Nucleation of superconductivity in a film in a stepped magnetic field

The linearized Ginzburg–Landau operator H = −∂²/∂x² + (−i∂/∂y − A(x))² + V(x) acts in the continuum strip, with ∂ψ/∂x = ½ψ at x = 0 and ψ = 0 at x = 3. The field B = A′ is 0.5 for 0 < x < 2 and 0 for 2 < x < 3, and A(0) = 0. V is −0.5 for 0 < x < 2 and 0.5 for 2 < x < 3. Enclose E, the bottom of the spectrum.

Bounds are rounded outwards (lower ones down, upper ones up), and the least values of G and the parabolas' minima are rounded down. Gaps come from the printed numbers.

Here A = ½x and 1 in turn. For ψ = e^(iky)f(x), the potential for f is (A − k)² + V, with lowest level E(k).

From above, take f = 6 + x − x² on 0 < x < 3.
x | ∫f² | ∫f′² | ∫Af² | ∫A²f²
0 to 2 | 976/15 | 14/3 | 434/15 | 1852/105
2 to 3 | 181/30 | 49/3 | 181/30 | 181/30
The best k is ⟨A⟩ ≈ 0.4918, with energy 0.2954 + 0.3329 − 0.2419 − 0.1620 (the last from V and the boundary), so E ≤ 0.225.

At k = 0.5, for any continuous F, expanding ∫(f′ + Ff)² ≥ 0 bounds E(k) by the least of G = F′ − F² + (A − 0.5)² + V.
x | F | G | least
0 to 0.25 | −0.5 + 0.56x | 0.06 + 0.06x − 0.0636x² | 0.060
0.25 to 0.5 | −0.5 + 0.56x | 0.06 + 0.06x − 0.0636x² | 0.071
0.5 to 0.75 | −0.5 + 0.56x | 0.06 + 0.06x − 0.0636x² | 0.069
0.75 to 1 | −0.5 + 0.56x | 0.06 + 0.06x − 0.0636x² | 0.056
1 to 1.25 | −0.54 + 0.6x | 0.0584 + 0.148x − 0.11x² | 0.071
1.25 to 1.5 | −0.59 + 0.64x | 0.0419 + 0.2552x − 0.1596x² | 0.065
1.5 to 1.75 | −0.71 + 0.72x | −0.0341 + 0.5224x − 0.2684x² | 0.058
1.75 to 2 | −1.06 + 0.92x | −0.4536 + 1.4504x − 0.5964x² | 0.061
2 to 2.25 | 0.94 − 0.08x | −0.2136 + 0.1504x − 0.0064x² | 0.061
2.25 to 2.5 | 1.03 − 0.12x | −0.4309 + 0.2472x − 0.0144x² | 0.052
2.5 to 2.75 | 1.13 − 0.16x | −0.6869 + 0.3616x − 0.0256x² | 0.057
2.75 to 3 | 1.24 − 0.2x | −0.9876 + 0.496x − 0.04x² | 0.073
The boundary term has the right sign, as F(0) = −0.5 ≥ −0.5, so E(0.5) ≥ 0.052, against an uncertified estimate of 0.177.

A ranges from 0 to 1, and beyond those k the potential only rises. In between, E(k) − k² is a minimum of functions linear in k, so it's concave and lies above its chords. Fine step potentials bound E(k) at each node:
k | E(k) ≥ | parabola below E back to the last node (rounded) | its minimum
0 | 0.379 | – | –
0.4 | 0.182 | k² − 0.8925k + 0.3790 | 0.182 at 0.4
0.5 | 0.177 | k² − 0.9500k + 0.4020 | 0.176 at 0.48
1 | 0.415 | k² − 1.0240k + 0.4390 | 0.176 at 0.51
The weakest stretch, 0.4 to 0.5, gives E ≥ 0.176.

Finite elements at k = 0.478 give E ≤ 0.176987. Adding nodes where the bound is weakest, with each E(k) bounded to five places:
nodes | weakest k | lower | gap/max abs(B) | seconds
2 | 0.48 | 0.147 | 0.060 | 0.07
4 | 0.47 | 0.17675 | 4.7e-4 | 0.1
5 | 0.48 | 0.176944 | 8.6e-5 | 0.1
With 5 nodes, the parabolas stay above the unrounded upper bound outside [0.47, 0.5], so any minimizing k lies there.

At k = 0.478, ⟨x⟩ ≈ 0.97, ⟨(A − k)²⟩ ≈ 0.0787 and E″ ≈ 1.8, and the regions hold 0.9461 and 0.0539 of the state (uncertified).